An acceptor in a spherical valence band without spin–orbit coupling under uniaxial strain

The Luttinger parameters are γ₁ = 1 and γ₂ = γ₃ = −0.2. With spin-1 matrices J, in effective atomic units, H = 0.1p² + 0.6(p·J)² + 0.25J_z² − 1/r. Enclose E, the lowest level with F_z = L_z + J_z = 1 and even parity, in the 3D continuum.

Bounds are rounded outwards (lower ones down, upper ones up). Gaps and percentages come from the printed numbers.

The bands' inverse masses are 1.4 and 0.2. At p = 0 the states J_z = 1, 0, −1 have energies 0.25, 0 and 0.25, so the lowest edge is E₀ = 0. The kinetic energy is ½p·Gp for a 9×9 matrix G, whose symmetric choice has eigenvalues −1, 0.8 (×5) and 2 (×3). The momenta commute, so 0.6iε_abc J_c can be added to G_ab for free, which makes them 0.2 (×6) and 2.6 (×3).

The kinetic energy is at least 0.1p², and the sector's lowest Coulomb level has n = 1, so E ≥ −1/(2·0.2·1²) ≥ −2.5000. From above, the trial function e^(−λr) with nℓ, m, spin = 1s, 0, 1 has ⟨H⟩ = 0.5λ² − λ + 0.25, and λ = 1 gives E ≤ −0.25.

To prove E ≥ ε, show that H − ε has no negative eigenvalue. For a share t of the kinetic energy, write H − ε = [t(p² + λ²)/2 − 1/r] + W. The bracket is diagonal in the Sturmians, which are Coulomb functions with the common exponent λ and ⟨1/r⟩ = 1. Its entries are tλn − 1, with n = radial nodes + ℓ + 1, so only the first few are negative. W is a sum of squares ‖Xψ‖². Projecting each Xψ on a few Sturmians can only lower it, and leaves a finite matrix (Bazley–Fox).

Take t = 0.19, λ = 3.5 and ε = −1.1638, so that W = ½p·(G − 0.19)p + diag(0.25005, 0.00005, 0.25005). Drop the last term, which is positive. Let c₁ to c₁₀ be ψ's coefficients on (nℓ, m, spin) = (1s, 0, 1), (2s, 0, 1), (3s, 0, 1), (3d, 2, −1), (3d, 1, 0), (3d, 0, 1), (4s, 0, 1), (4d, 2, −1), (4d, 1, 0), (4d, 0, 1). The bracket is nonnegative on all others, and on these it gives
  −0.335c₁² + 0.33c₂² + 0.995c₃² + 0.995c₄² + 0.995c₅² + 0.995c₆² + 1.66c₇² + 1.66c₈² + 1.66c₉² + 1.66c₁₀².
Projected on n ≤ 3, the term in p·(G − t)p adds
  1.276(c₁ + (√2/3)c₂ − (√3/3)c₃ − (80/81)c₄ + (40√2/81)c₅ − (40√6/243)c₆ − (1/3)c₇ − (40√6/243)c₈ + (40√3/243)c₉ − 0.1646c₁₀)²
  + 1.418(c₂ − (√2/2)c₇ − (40√3/81)c₈ + (20√6/81)c₉ − (20√2/81)c₁₀)²
  + 1.297(c₄ + 0.6787c₅ − 1.185c₆ + (√6/6)c₈ + 0.2771c₉ − 0.4839c₁₀)²
  + 0.06156(c₅ − (40√3/81)c₆ + (√6/6)c₉ − (20√2/81)c₁₀)²
  + 0.04693(c₆ + (√6/6)c₁₀)²
  + 1.080(c₈ + 0.6787c₉ − 1.185c₁₀)²
  + 0.05130(c₉ − (40√3/81)c₁₀)²
  + 0.03910(c₁₀)².
The sum has the diagonal 0.941, 2.03, 1.42, 3.54, 2.28, 3.12, 2.51, 4.20, 2.94, 3.78. Eliminating c₁₀ down to c₁ gives the pivots 3.78, 2.38, 3.86, 2.04, 2.87, 1.56, 2.86, 1.13, 0.926, 0.021. With no negative pivots, E ≥ −1.1638.

Now every square is projected on n ≤ N + 1 and ℓ ≤ max ℓ + 1. The upper bound is Rayleigh–Ritz's on n ≤ N, with its own λ, and both are checked in interval arithmetic.
N | max ℓ | functions | λ | t | lower | upper | gap/binding | seconds, given λ
1 | 0 | 1 | 3.5 | 0.173 | −1.08 | −0.25 | 1.0 | 0.08
2 | 1 | 2 | 3 | 0.198 | −0.91 | −0.25 | 0.83 | 0.08
3 | 2 | 6 | 2.9 | 0.196 | −0.829 | −0.754 | 0.095 | 0.09
5 | 4 | 17 | 2.9 | 0.19 | −0.806 | −0.7816 | 0.031 | 0.08
7 | 5 | 31 | 2.9 | 0.189 | −0.7974 | −0.7891 | 0.010 | 0.09
10 | 6 | 64 | 2.9 | 0.188 | −0.7936 | −0.79033 | 0.0041 | 0.1
14 | 7 | 104 | 2.9 | 0.188 | −0.7920 | −0.79076 | 0.0016 | 0.2
20 | 8 | 200 | 2.9 | 0.18 | −0.79134 | −0.790851 | 6.2e-4 | 0.2
28 | 10 | 358 | 2.9 | 0.18 | −0.79106 | −0.790868 | 2.4e-4 | 0.5
40 | 13 | 634 | 2.9 | 0.18 | −0.790937 | −0.790871 | 8.3e-5 | 1
The binding energy obeys 0.790871 ≤ −E ≤ 0.790937, and relative gaps use its lower end. The earlier lower bounds fall short of the best upper one by 216% (heaviest mass) and 47% (the worked projection).

Keeping only the lowest angular momenta, at N = 20 and the same λ, with t searched afresh:
max ℓ | its weight in ψ at N = 40 (uncertified) | lower | upper
0 | 0.64152 | −0.873 | −0.24
2 | 0.35786 | −0.79140 | −0.7899
4 | 6.1e-4 | −0.79129 | −0.790850
6 | 9.4e-7 | −0.79129 | −0.790851

The best Ritz function's moments (uncertified), with the first trial's in brackets, are ⟨1/r⟩ ≈ 2.02 (1.00), ⟨r⟩ ≈ 0.809 (1.50), ⟨p²⟩ ≈ 8.04 (1.00), ⟨J_z⟩ ≈ 0.471 (1.00) and ⟨J_z²⟩ ≈ 0.871 (1.00).

Other levels, bounded the same way:
sector | level | lower | upper | level − E ≥ | ≤
F_z = 0, even | 1 | −0.96656 | −0.96642 | −0.17569 | −0.17548
F_z = 1, odd | 1 | −0.22565 | −0.22562 | 0.56522 | 0.56532
F_z = 0, odd | 1 | −0.48881 | −0.48877 | 0.30206 | 0.30217

Varying the coefficient of J_z²:
coefficient of J_z² | binding at least | at most
0 | 1.01225 | 1.01239
0.125 | 0.90070 | 0.90084
0.25 | 0.79087 | 0.79094
0.5 | 0.57809 | 0.57838
1 | 0.2085 | 0.2096